Anisotropic two-mode Rabi model with a Stark term: third level of a sector

A doublet (σz = ±1, σ₊ = σ₋† = |↑⟩⟨↓|) couples to untruncated oscillators a and b. In units of a's quantum,
H = a†a + 1.25b†b + σz − 0.25σz a†a + 0.1(abσ₊ + a†b†σ₋) + 0.3(a†b†σ₊ + abσ₋).
Enclose the third-lowest eigenvalue E among the states that H connects to |0,0,↑⟩ (no quanta in a, none in b).

Bounds are rounded outwards (lower ones down, upper ones up). Gaps and percentage errors come from the printed numbers.

abσ₋ annihilates |0,0,↑⟩, and a†b†σ₋ and a†b†σ₊ alternately generate |0,0,↑⟩, |1,1,↓⟩, |2,2,↑⟩, |3,3,↓⟩, |4,4,↑⟩, …. In this chain d(n) = ⟨n|H|n⟩ and β(n) = ⟨n−1|H|n⟩², counting sites from 0.
|2j,2j,↑⟩: d(2j) = 2j + 1.25(2j) + 1 − 0.25(2j) = 4j + 1, β(2j) = 0.09(2j)².
|2j+1,2j+1,↓⟩: d(2j+1) = (2j+1) + 1.25(2j+1) − 1 + 0.25(2j+1) = 5j + 1.5, β(2j+1) = 0.01(2j+1)².
Thus d = 1, 1.5, 5, 6.5, 9, 11.5, 13, 16.5, … and β = 0, 0.01, 0.36, 0.09, 1.44, 0.25, 3.24, 0.49, ….

For any weight q > 0, a link can lower the energy by at most qψ(n)² + (β/q)ψ(n−1)², by a completed square. So H ≥ diag R, with R(n) = d(n) − q(n) − β(n+1)/q(n+1) and q(0) = 0. For the tail, q(2j) = 0.9(2j) and q(2j+1) = 0.32(2j+1) give
R(2j) = 4j + 1 − 0.9(2j) − 0.03125(2j+1) = 2.1375j + 0.96875,
R(2j+1) = 5j + 1.5 − 0.32(2j+1) − 0.1(2j+2) = 4.16j + 0.98.
Beyond site 5, R(n) ≥ R(6) = 7.38125 ≥ x = 5.021, so there the pivots of H − x, eliminated inwards by p(n) = d(n) − x − β(n+1)/p(n+1), are at least q(n). From q(6) = 5.4, rounding down:
p(5): 6.479 − 3.24/5.4 → 5.879
p(4): 3.979 − 0.25/5.879 → 3.936
p(3): 1.479 − 1.44/3.936 → 1.113
p(2): −0.021 − 0.09/1.113 → −0.102
p(1): −3.521 + 0.36/0.102 → 0.008
p(0): −4.021 − 0.01/0.008 → −5.271
With two negative pivots, Sylvester's law of inertia allows at most two levels below x, so E ≥ 5.021.

Cutting the chain after site 5 can only raise each level (Ritz). At x = 5.023, rounding up:
p(5): 6.477 → 6.477
p(4): 3.977 − 0.25/6.477 → 3.939
p(3): 1.477 − 1.44/3.939 → 1.112
p(2): −0.023 − 0.09/1.112 → −0.103
p(1): −3.523 + 0.36/0.103 → −0.027
p(0): −4.023 + 0.01/0.027 → −3.652
Three are negative, so E < 5.023.

Likewise, with more digits and enough sites to converge, for levels 1 to 4:
level | uncoupled | lower | upper
1 | 1 | 0.9769 | 0.9770
2 | 1.5 | 1.4225 | 1.4226
3 | 5 | 5.0214 | 5.0215
4 | 6.5 | 6.0863 | 6.0864
Levels 1 and 2 stay at least 0.445 apart.

Levels 2 to 4 have the mean spacing D ≈ 2.33. Each row is a separate certificate, whose pivots keep more digits than the worked ones.
last site kept | lower (pivots) | upper (chain cut there) | gap/D | time
2 | 5.008 | 5.101 | 0.040 | 3 ms
3 | 5.019 | 5.041 | 0.0094 | 3 ms
4 | 5.02070 | 5.02168 | 4.2e-4 | 4 ms
5 | 5.021421 | 5.021446 | 1.1e-5 | 4 ms
6 | 5.02142930 | 5.02142978 | 2.1e-7 | 5 ms
7 | 5.0214296772 | 5.0214296841 | 3.0e-9 | 4 ms

The uncertified eigenvector's largest weights are 90.2% on |2,2,↑⟩, 6.6% on |3,3,↓⟩ and 2.6% on |1,1,↓⟩, with ⟨a†a⟩ ≈ 2.05, ⟨b†b⟩ ≈ 2.05 and ⟨σz⟩ ≈ 0.816. Second-order perturbation theory about site 2 gives 5 + 0.36/3.5 − 0.09/1.5 ≈ 5.0429, which is too high by 0.92% of D.